Ground-state bootstrap of a double well coupled to two harmonic modes

On the whole of ℝ³, with ħ = 1, H = ½(p_x² + p_y² + p_z²) + V and
  V = (x² − 1)² + 0.25(y − x)² + 0.25z² + 2x²z².
Bound the ground energy E₀ on both sides.

Bounds, including derived ones, are rounded outwards (lower ones down, upper ones up). Widths, growth factors and percentages come from the printed numbers, and keep two significant digits.

Expanded, V = x⁴ + 2x²z² − 1.75x² − 0.5xy + 0.25y² + 0.25z² + 1. The ground state is invariant under z → −z and (x, y) → (−x, −y). The partial derivatives of V are
  V_x = 4x³ + 4xz² − 3.5x − 0.5y
  V_y = −0.5x + 0.5y
  V_z = 4x²z + 0.5z
Stationarity, ⟨[H, O]⟩ = 0, gives
  O = xp_x: ⟨p_x²⟩ = 4⟨x⁴⟩ + 4⟨x²z²⟩ − 3.5⟨x²⟩ − 0.5⟨xy⟩
  O = yp_y: ⟨p_y²⟩ = −0.5⟨xy⟩ + 0.5⟨y²⟩
  O = zp_z: ⟨p_z²⟩ = 4⟨x²z²⟩ + 0.5⟨z²⟩
  O = xp_y − yp_x: −4⟨x³y⟩ − 4⟨xyz²⟩ − 0.5⟨x²⟩ + 4⟨xy⟩ + 0.5⟨y²⟩ = 0
So E₀ = ⟨ε⟩, with ε = 3x⁴ + 6x²z² − 3.5x² − xy + 0.5y² + 0.5z² + 1.

Every state has ⟨O†O⟩ ≥ 0, and the ground state also has ⟨O†[H, O]⟩ ≥ 0, as O cannot lower its energy. For O = ∂_x + W, with a polynomial W, these are ⟨P⟩ ≥ 0 and ⟨N⟩ ≥ 0, where
  P = xV_x + W² − W_x, N = ½V_xx − 2WV_x + 0.5|∇W|², and likewise in the other variables.

From below:
  O = ∂_x + 0.71x − 0.37y: P₁ = 4x⁴ + 4x²z² − 2.9959x² − 1.0254xy + 0.1369y² − 0.71
  O = ∂_y − 0.37x + 0.58y: P₂ = 0.1369x² − 0.9292xy + 0.8364y² − 0.58
  O = ∂_z + 0.69z: P₃ = 4x²z² + 0.9761z² − 0.69
  ε − 0.5P₁ − 0.5P₂ − 0.5P₃ = x⁴ + 2x²z² − 2.0705x² − 0.0227xy + 0.01335y² + 0.01195z² + 1.99
This equals 0.87 + 0.01195z² + 2x²z² + Σ vᵀGv, where the positive pivots of G's Gaussian elimination show that it is a sum of squares:
  v = (x², 1), G = [1, −1.04025; −1.04025, 1.12], pivots ≈ 1.0, 0.038
  v = (y, x), G = [0.01335, −0.01135; −0.01135, 0.01], pivots ≈ 0.013, 3.5×10⁻⁴
Hence E₀ ≥ 0.87.

From above:
  O = ∂_x − 0.511x − 0.121y + 0.822x³ + 1.3xz²: P₄ = 0.675684x⁶ + 2.1372x⁴z² + 1.69x²z⁴ + 3.159916x⁴ − 0.198924x³y + 2.6714x²z² − 0.3146xyz² − 5.704879x² − 0.376338xy + 0.014641y² − 1.3z² + 0.511
  O = ∂_x + 2.59x − 0.122y + 0.204x³ + 0.24xz²: N₅ = −1.632x⁶ − 3.552x⁴z² − 1.92x²z⁴ − 19.104728x⁴ + 1.18x³y − 18.77792x²z² + 1.216xyz² + 0.0288z⁴ + 25.71508x² + 1.736xy − 0.122y² + 2.6216z² + 1.611492
  O = ∂_y − 0.791x + 0.696y + 0.134x³ + 0.229xz²: P₆ = 0.017956x⁶ + 0.061372x⁴z² + 0.052441x²z⁴ − 0.211988x⁴ + 0.186528x³y − 0.362278x²z² + 0.318768xyz² + 0.625681x² − 1.601072xy + 0.984416y² − 0.696
  O = ∂_y − 0.233x + 0.696y + 0.024x³ + 0.036xz²: N₇ = 0.026592x⁴ − 0.024x³y + 0.041184x²z² − 0.036xyz² + 0.000648z⁴ − 0.249776x² + 0.929xy − 0.696y² − 0.008388z² + 0.5193525
  O = ∂_z + 0.274z + 2.17x²z: P₈ = 4.7089x⁴z² + 5.18916x²z² − 2.17x² + 0.575076z² − 0.274
  O = ∂_z + 0.968z + 0.523x²z + 0.097z³: N₉ = −4.184x⁴z² − 0.776x²z⁴ + 0.1367645x⁴ − 7.567749x²z² − 0.0546595z⁴ + 2.506264x² − 0.686312z² + 0.718512
  −ε − 0.61P₄ − 0.28N₅ − 0.014P₆ − N₇ − 0.58P₈ − 0.75N₉ = 0.044541376x⁶ + 0.096846792x⁴z² + 0.087965826x²z⁴ + 0.295577537x⁴ − 0.187667752x³y + 0.258250442x²z² − 0.117036752xyz² + 0.032282625z⁴ − 0.600327744x² − 0.163098812xy + 0.207447166y² − 0.25147008z² − 2.65250026
This equals −3.17 + 0.05x⁴z² + Σ vᵀGv:
  v = (z², x², 1), G = [0.032282625, 0.079125221, −0.12573504; 0.079125221, 0.235577537, −0.330163872; −0.12573504, −0.330163872, 0.51749974], pivots ≈ 0.032, 0.042, 0.016
  v = (xz², x³, y, x), G = [0.087965826, 0.023423396, −0.058518376, 0.05; 0.023423396, 0.044541376, −0.093833876, 0.03; −0.058518376, −0.093833876, 0.207447166, −0.081549406; 0.05, 0.03, −0.081549406, 0.06], pivots ≈ 0.088, 0.038, 0.0087, 0.0010
Hence E₀ ≤ 3.17.

Give weight 1 to x and z and weight 2 to y and each momentum. Both conditions, for all O up to a total weight, and stationarity, for products of two such O, form a semidefinite program in the moments. Its least and greatest ⟨H⟩ bound E₀, and its duals are checked exactly. The width between the bounds is relative to the zero-point energy, E₀ − min V ≈ 2.05.

constraints | free moments | lower | upper | width | seconds
⟨V⟩ with position moments only | 7 | 0 | none | — | 0.07
weight 2, without ⟨O†[H, O]⟩ ≥ 0 | 7 | 0.92 | none | — | 0.1
weight 2 (10 operators) | 7 | 0.92 | 3.01 | 1.0 | 0.2
weight 3 (22 operators) | 21 | 2.016 | 2.28 | 0.13 | 0.3
weight 4 (49 operators) | 39 | 2.04613 | 2.0501 | 0.0019 | 0.8
weight 5 (91 operators) | 84 | 2.0463001 | 2.046314 | 6.8×10⁻⁶ | 5
weight 6 (168 operators) | 134 | 2.04630299 | 2.04630303 | 2.0×10⁻⁸ | 40

Trial states give E₀ ≤ 2.117 (Hartree product) and E₀ ≤ 2.04630305 (24 oscillator states a variable). The bootstrap's upper bound passes the first at weight 4.

With constraints left out at weight 4, each bound's distance from the opposite end of the best interval, [2.04630299, 2.04630303], grows by the factor in brackets:

restriction | lower | upper
momenta appear in no product | 2.004 (×240) | 2.82 (×200)
no O above weight 2 mixes variables | 1.987 (×340) | 2.36 (×83)
no O above weight 2 mixes three variables | 2.04605 (×1.5) | 2.0513 (×1.3)
no O of weight 4 acts on x | 2.029 (×100) | 2.22 (×46)
no O of weight 4 acts on y | 2.04552 (×4.5) | 2.070 (×6.2)

The same constraints bound other means. The further columns are uncertified.

mean of | certified at weight 4 | a loose optimum at weight 2, without ⟨O†[H, O]⟩ ≥ 0 | Hartree product state
x² | [0.4245, 0.4301] | 1.041 | 0.39
y² | [0.8277, 0.8318] | 1.26 | 0.71
z² | [0.3725, 0.3765] | 0.71 | 0.35
xy | [0.1694, 0.1740] | 0.66 | 0 within 10⁻⁴
y²z² | [0.3016, 0.3039] | not fixed | 0.25
x²z² | [0.1263, 0.1280] | 0 within 10⁻⁴ | 0.14
x⁴ | [0.4471, 0.4530] | 1.084 | 0.38
p_x² | [0.7250, 0.7302] | 0.36 | 0.70

The loose optimum has ⟨x⁴⟩/⟨x²⟩² = 1.00, as if |x| took a single value, while the true ratio is in [2.416, 2.514]. A Gaussian with variances 0.35, 0.71 and 0.36 gives E₀ ≤ 2.155, above the best upper bound by 5.3% of the zero-point energy. The harmonic approximation min V + ½Σω, with min V ≈ 0 and ω ≈ 0.68, 2.12, 2.92, gives 2.86, which is provably too high.